A sum of squares for an Ising model with transverse fields on some sites on a graph of six sites and eight bonds

Each site has a spin ½ with Pauli matrices X, Y, Z, and a string is a product of these. Enclose the lowest eigenvalue E₀ of
  (a) H = −2Z₁Z₂ − 2Z₁Z₃ − 3Z₂Z₄ − 3Z₂Z₅ − 3Z₃Z₄ − 3Z₃Z₅ − 2Z₄Z₆ − 2Z₅Z₆ − X₁ − X₂
  (b) H = Z₁Z₂ + Z₁Z₃ + Z₂Z₄ + Z₂Z₅ + Z₃Z₄ + Z₃Z₅ + Z₄Z₆ + Z₅Z₆ − X₁ − X₃ − 3X₆
  (c) H = −Z₁Z₂ − Z₁Z₃ − 2Z₂Z₄ − 2Z₂Z₅ − 2Z₃Z₄ − 2Z₃Z₅ − Z₄Z₆ − Z₅Z₆ − 4X₁ − 3X₂

Bounds are rounded outwards (lower ones down, upper ones up). Unless stated otherwise, percentages come from the rounded numbers as printed.

(a) Giving each term its own lowest eigenvalue, E₀ ≥ −22. The aim is to write the energy as a constant plus squares A†A, whose means cannot be negative. H is unchanged by the site permutation (4 5). Average the ground state over the group that this generates, and write ≃ between operators that then have equal means. Then H ≃ −2Z₁Z₂ − 2Z₁Z₃ − 6Z₂Z₄ − 6Z₃Z₄ − 4Z₄Z₆ − X₁ − X₂. In A†A, two strings with real coefficients leave a cross term only if they commute, and a relative factor i reverses that. Take
  A₁ = 4 − 2Z₁Z₂ − 2Z₁Z₃ − X₁
    A₁² = 25 − 16Z₁Z₂ − 16Z₁Z₃ − 8X₁ + 8Z₂Z₃
  A₂ = 6 − 6Z₂Z₄ + iY₂Z₄
    A₂†A₂ = 73 − 72Z₂Z₄ − 12X₂
Let W = 3A₁² + 2A₂†A₂, and compare it with the energy term by term:
operator | coefficient in W | in 24H
Z₁Z₂ | 3·(−16) = −48 | −48
Z₁Z₃ | 3·(−16) = −48 | −48
Z₂Z₄ | 2·(−72) = −144 | −144
Z₃Z₄ | 0 | −144
Z₄Z₆ | 0 | −96
X₁ | 3·(−8) = −24 | −24
X₂ | 2·(−12) = −24 | −24
Z₂Z₃ | 3·8 = 24 | 0
1 | 3·25 + 2·73 = 221 | 0
So 24H ≃ W − 221 − 144Z₃Z₄ − 96Z₄Z₆ − 24Z₂Z₃. As ⟨W⟩ ≥ 0 and no string's mean exceeds 1 in size, E₀ ≥ (−221 − 144 − 96 − 24)/24 = −485/24 ≥ −20.2084.

For an upper bound, take these blocks side by side (unnormalized, with Z = 1 on ↑):
  7|↑↑↑⟩ + |↓↑↑⟩ on sites 1, 3 and 5, with ⟨X₁⟩ = 7/25, ⟨Z₁⟩ = ⟨Z₁Z₃⟩ = 24/25, ⟨Z₃⟩ = ⟨Z₅⟩ = ⟨Z₃Z₅⟩ = 1
  |↑↑↑⟩ on sites 2, 4 and 6, with ⟨X₂⟩ = 0, ⟨Z₂⟩ = ⟨Z₄⟩ = ⟨Z₆⟩ = ⟨Z₂Z₄⟩ = ⟨Z₄Z₆⟩ = 1
A term's mean is the product of its parts' means in the blocks. This gives ⟨H⟩ = −2·(24/25) − 2·(24/25) − 3 − 3 − 3 − 3 − 2 − 2 − 7/25 = −20.12.

Hence −20.2084 ≤ E₀ ≤ −20.12, a gap of 0.44% of the trial energy's depth below the spectrum's mean (at 0). Numerically (uncertified) E₀ ≈ −20.1861, so the upper bound has 75% of the slack. Of the unrounded lower bound's slack in the ground state, in shares rounded to add up, the squares in turn hold 40%, 24%, and the leftover terms 36%.

(b) Term by term, E₀ ≥ −13. Average as before. Then H ≃ Z₁Z₂ + Z₁Z₃ + 2Z₂Z₄ + 2Z₃Z₄ + 2Z₄Z₆ − X₁ − X₃ − 3X₆. Take
  A₁ = Z₂Z₄ − 5Z₃Z₄ + 2iY₃Z₄ − 4Z₄Z₅
    A₁†A₁ = 46 − 10Z₂Z₃ − 8Z₂Z₅ − 20X₃ + 40Z₃Z₅ ≃ 46 − 10Z₂Z₃ − 8Z₂Z₄ − 20X₃ + 40Z₃Z₄
  A₂ = 2 + Z₁Z₂ + Z₁Z₃ − X₁
    A₂² = 7 + 4Z₁Z₂ + 4Z₁Z₃ − 4X₁ + 2Z₂Z₃
  A₃ = 4 + 2Z₅Z₆ − 3X₆
    A₃² = 29 + 16Z₅Z₆ − 24X₆ ≃ 29 + 16Z₄Z₆ − 24X₆
Let W = 2A₁†A₁ + 10A₂² + 5A₃²:
operator | in W | in 40H
Z₁Z₂ | 10·4 = 40 | 40
Z₁Z₃ | 10·4 = 40 | 40
Z₂Z₄ | 2·(−8) = −16 | 80
Z₃Z₄ | 2·40 = 80 | 80
Z₄Z₆ | 5·16 = 80 | 80
X₁ | 10·(−4) = −40 | −40
X₃ | 2·(−20) = −40 | −40
X₆ | 5·(−24) = −120 | −120
Z₂Z₃ | 2·(−10) + 10·2 = 0 | 0
1 | 2·46 + 10·7 + 5·29 = 307 | 0
So 40H ≃ W − 307 + 96Z₂Z₄. Thus E₀ ≥ (−307 − 96)/40 = −10.075.

For an upper bound, take these blocks side by side:
  |↑↑⟩ + 4|↓↑⟩ on sites 1 and 2, with ⟨X₁⟩ = 8/17, ⟨Z₁⟩ = ⟨Z₁Z₂⟩ = −15/17, ⟨Z₂⟩ = 1
  6|↑↓⟩ + |↓↓⟩ on sites 3 and 5, with ⟨X₃⟩ = 12/37, ⟨Z₃⟩ = 35/37, ⟨Z₅⟩ = −1, ⟨Z₃Z₅⟩ = −35/37
  2|↓↑⟩ + |↓↓⟩ on sites 4 and 6, with ⟨Z₄⟩ = −1, ⟨X₆⟩ = 4/5, ⟨Z₆⟩ = 3/5, ⟨Z₄Z₆⟩ = −3/5
This gives ⟨H⟩ = −15/17 + (−15/17)·(35/37) − 1 − 1 + (35/37)·(−1) − 35/37 − 3/5 + (−1)·(3/5) − 8/17 − 12/37 − 3·(4/5) ≤ −10.0038.

Hence −10.075 ≤ E₀ ≤ −10.0038, a gap of 0.71% of the trial energy's depth below the spectrum's mean (at 0). Numerically E₀ ≈ −10.0129, so the lower bound has 87% of the slack. The squares hold 20%, 49%, 31%, and the leftover terms 0%.

(c) Term by term, E₀ ≥ −19. Average as before. Then H ≃ −Z₁Z₂ − Z₁Z₃ − 4Z₂Z₄ − 4Z₃Z₄ − 2Z₄Z₆ − 4X₁ − 3X₂. Take
  A₁ = 5 − Z₁Z₂ − Z₁Z₃ − 4X₁
    A₁² = 43 − 10Z₁Z₂ − 10Z₁Z₃ − 40X₁ + 2Z₂Z₃
  A₂ = 5Z₂ − 4Z₅ − 3iY₂
    A₂†A₂ = 50 − 40Z₂Z₅ − 30X₂ ≃ 50 − 40Z₂Z₄ − 30X₂
Let W = A₁² + A₂†A₂:
operator | in W | in 10H
Z₁Z₂ | −10 | −10
Z₁Z₃ | −10 | −10
Z₂Z₄ | −40 | −40
Z₃Z₄ | 0 | −40
Z₄Z₆ | 0 | −20
X₁ | −40 | −40
X₂ | −30 | −30
Z₂Z₃ | 2 | 0
1 | 43 + 50 = 93 | 0
So 10H ≃ W − 93 − 40Z₃Z₄ − 20Z₄Z₆ − 2Z₂Z₃. Thus E₀ ≥ (−93 − 40 − 20 − 2)/10 = −31/2 = −15.5.

For an upper bound, take these blocks side by side:
  3|↑↑↑⟩ + 2|↓↑↑⟩ on sites 1, 3 and 5, with ⟨X₁⟩ = 12/13, ⟨Z₁⟩ = ⟨Z₁Z₃⟩ = 5/13, ⟨Z₃⟩ = ⟨Z₅⟩ = ⟨Z₃Z₅⟩ = 1
  3|↑↑↑⟩ + |↓↑↑⟩ on sites 2, 4 and 6, with ⟨X₂⟩ = 3/5, ⟨Z₂⟩ = ⟨Z₂Z₄⟩ = 4/5, ⟨Z₄⟩ = ⟨Z₆⟩ = ⟨Z₄Z₆⟩ = 1
This gives ⟨H⟩ = −(5/13)·(4/5) − 5/13 − 2·(4/5) − 2·(4/5) − 2 − 2 − 1 − 1 − 4·(12/13) − 3·(3/5) = −200/13 ≤ −15.3846.

Hence −15.5 ≤ E₀ ≤ −15.3846, a gap of 0.75% of the trial energy's depth below the spectrum's mean (at 0). Numerically E₀ ≈ −15.4067, so the lower bound has 81% of the slack. The squares hold 49%, 13%, and the leftover terms 38%.